Building a superpotential for a Coulomb potential with a Gaussian core, one function at a time

In the continuum in three dimensions, H = −½∇² + V(r) in atomic units, with V(r) = −1/r + 0.5e^(−0.25r²). Bound the lowest level E with ℓ = 0 and with ℓ = 1 by factorizing H. Errors are relative to the binding energy.

Bounds are rounded outwards (lower ones down, upper ones up). Errors come from the printed numbers, unless stated otherwise.

For ℓ = 0 and any φ(r), let A = d/dr − 1/r + φ. On reduced radial functions H = ½A†A + L, where L = V + ½(φ′ + 2φ/r − φ²), so E ≥ inf L (Barta), as A†A ≥ 0. If the solution of Au = 0 has a finite norm and energy, it gives the upper bound ⟨L⟩. Maximizing inf L is a convex problem. Of 27 candidate terms, each step adds the one that does best and can be rounded and proved in interval arithmetic, with near ties going to the shorter formula. A few of the others, picked by rank, are compared with it, using unrounded and uncertified optima. The tables give each step's bounds, L at a few radii, and the time to round and prove the lower bound. Errors are measured from the middle of the node count's interval.

1. Alone, 1/(2 + r) leaves an error of 14%. Using e^(−0.2r) instead would make it 1.6 times as large, and using 1/√r instead would make it 5.4 times as large. With φ = 2.4/(2 + r), L = −1/r + 2.4/(r(2 + r)) − 4.08/(2 + r)² + 0.5e^(−0.25r²) ≥ −0.286, tightest at r ≈ 2.8. Here u = r (2 + r)^(−2.4).
2. Adding r/√(100 + r²) removes 17% of the error. That gain would be 82% as large with r/(100 + r²), 27% with 1/(0.5 + r) and under 1% with 1/r. With φ = 2.25/(2 + r) + 0.4r/√(100 + r²), L = −1/r + 2.25/(r(2 + r)) + 0.6/√(100 + r²) − 3.65625/(2 + r)² − 0.9r/((2 + r)√(100 + r²)) − 0.08r²/(100 + r²) − 0.2r²/(100 + r²)^(3/2) + 0.5e^(−0.25r²) ≥ −0.28, tightest at r ≈ 3.0. Here u = r (2 + r)^(−2.25) exp(−0.4√(100 + r²)).
3. Adding r e^(−2r) removes 33% of the error. That gain would be 66% as large with r e^(−0.04r²), 42% with a constant and under 1% with 1/r. With φ = 2/(2 + r) + 0.5r/√(100 + r²) + 0.5r e^(−2r), φ′ = −2/(2 + r)² + 50/(100 + r²)^(3/2) + (0.5 − r)e^(−2r) and L ≥ −0.27, tightest at r ≈ 3.0.
4. Adding r/(0.25 + r²) removes 50% of the error. That gain would be 56% as large with 1/r. With φ = 2.2/(2 + r) + 0.68r/√(100 + r²) + 1.54r e^(−2r) − 0.278r/(0.25 + r²), φ′ = −2.2/(2 + r)² + 68/(100 + r²)^(3/2) + 1.54(1 − 2r)e^(−2r) + 1.112(1 + 2r)(2r − 1)/(1 + 4r²)² and L ≥ −0.2599, tightest at r ≈ 0.40, 0.93 and 3.1.

A validated node count gives −0.249986 < E < −0.249985.
step | lower | error | upper | error | L(0.2) | L(1) | L(2.2) | L(4) | L(8) | time
1 | −0.286 | 14% | −0.206 | 18% | 0.107 | −0.264 | −0.277 | −0.254 | −0.136 | 20 ms
2 | −0.28 | 12% | −0.2484 | 0.63% | −0.095 | −0.238 | −0.261 | −0.262 | −0.180 | 40 ms
3 | −0.27 | 8.0% | −0.2489 | 0.43% | −0.142 | −0.254 | −0.256 | −0.254 | −0.190 | 50 ms
4 | −0.2599 | 4.0% | −0.24980 | 0.074% | −0.1227 | −0.2595 | −0.2497 | −0.2523 | −0.2276 | 0.1 s

Refitting without one term multiplies the final unrounded error by ∞ (1/(2 + r)), 3.0 (r/√(100 + r²)), 2.4 (r e^(−2r)) and 1.9 (r/(0.25 + r²)). At step 4 the dual optimum (uncertified), the lowest-energy distribution that these terms can't rule out, puts probabilities 0.040, 0.378, 0.556 and 0.026 at r ≈ 0.397, 0.922, 3.18 and 28.2. Its ⟨r⟩ ≈ 2.87 and ⟨V⟩ ≈ −0.492 compare with the true 2.45 and −0.468.

For ℓ = 1, L = V + ½(φ′ + 4φ/r − φ²).

1. Alone, a constant leaves an error of 20%. Using 1/(20 + r) instead would make it 1.2 times as large, and using e^(−0.05r) instead would make it 1.3 times as large. With φ = 0.5, L = 0.5e^(−0.25r²) − 0.125 ≥ −0.125, tightest at r = ∞. Here u = r² exp(−0.5r).
2. Adding 1/r removes 20% of the error. That gain would be 94% as large with 1/√r. With φ = 0.44 + 0.005/r, L = 0.0074875/r² − 0.1222/r − 0.0968 + 0.5e^(−0.25r²) ≥ −0.121, tightest at r ≈ 4.6. Here u = r^(1.995) exp(−0.44r).
3. Adding e^(−0.5r) removes 67% of the error. That gain would be 99% as large with r/(100 + r²). With φ = 0.3 + 1.1/r − 1.54e^(−0.5r), L = 1.045/r² − 0.73/r − 0.045 − 1.386e^(−0.5r)/r + 0.847e^(−0.5r) − 1.1858e^(−r) + 0.5e^(−0.25r²) ≥ −0.1099, tightest at r ≈ 6.1.

A validated node count gives −0.104553 < E < −0.104552.
step | lower | error | upper | error | L(2) | L(3.8) | L(5.9) | L(8.9) | L(10) | time
1 | −0.125 | 20% | −0.091 | 13% | 0.059 | −0.111 | −0.125 | −0.125 | −0.125 | 5 ms
2 | −0.121 | 16% | −0.1000 | 4.4% | 0.028 | −0.115 | −0.117 | −0.110 | −0.109 | 30 ms
3 | −0.1099 | 5.1% | −0.10388 | 0.64% | −0.0686 | −0.1056 | −0.1098 | −0.1059 | −0.1028 | 50 ms

These factorizations alone put the excitation energy between 0.139 and 0.157.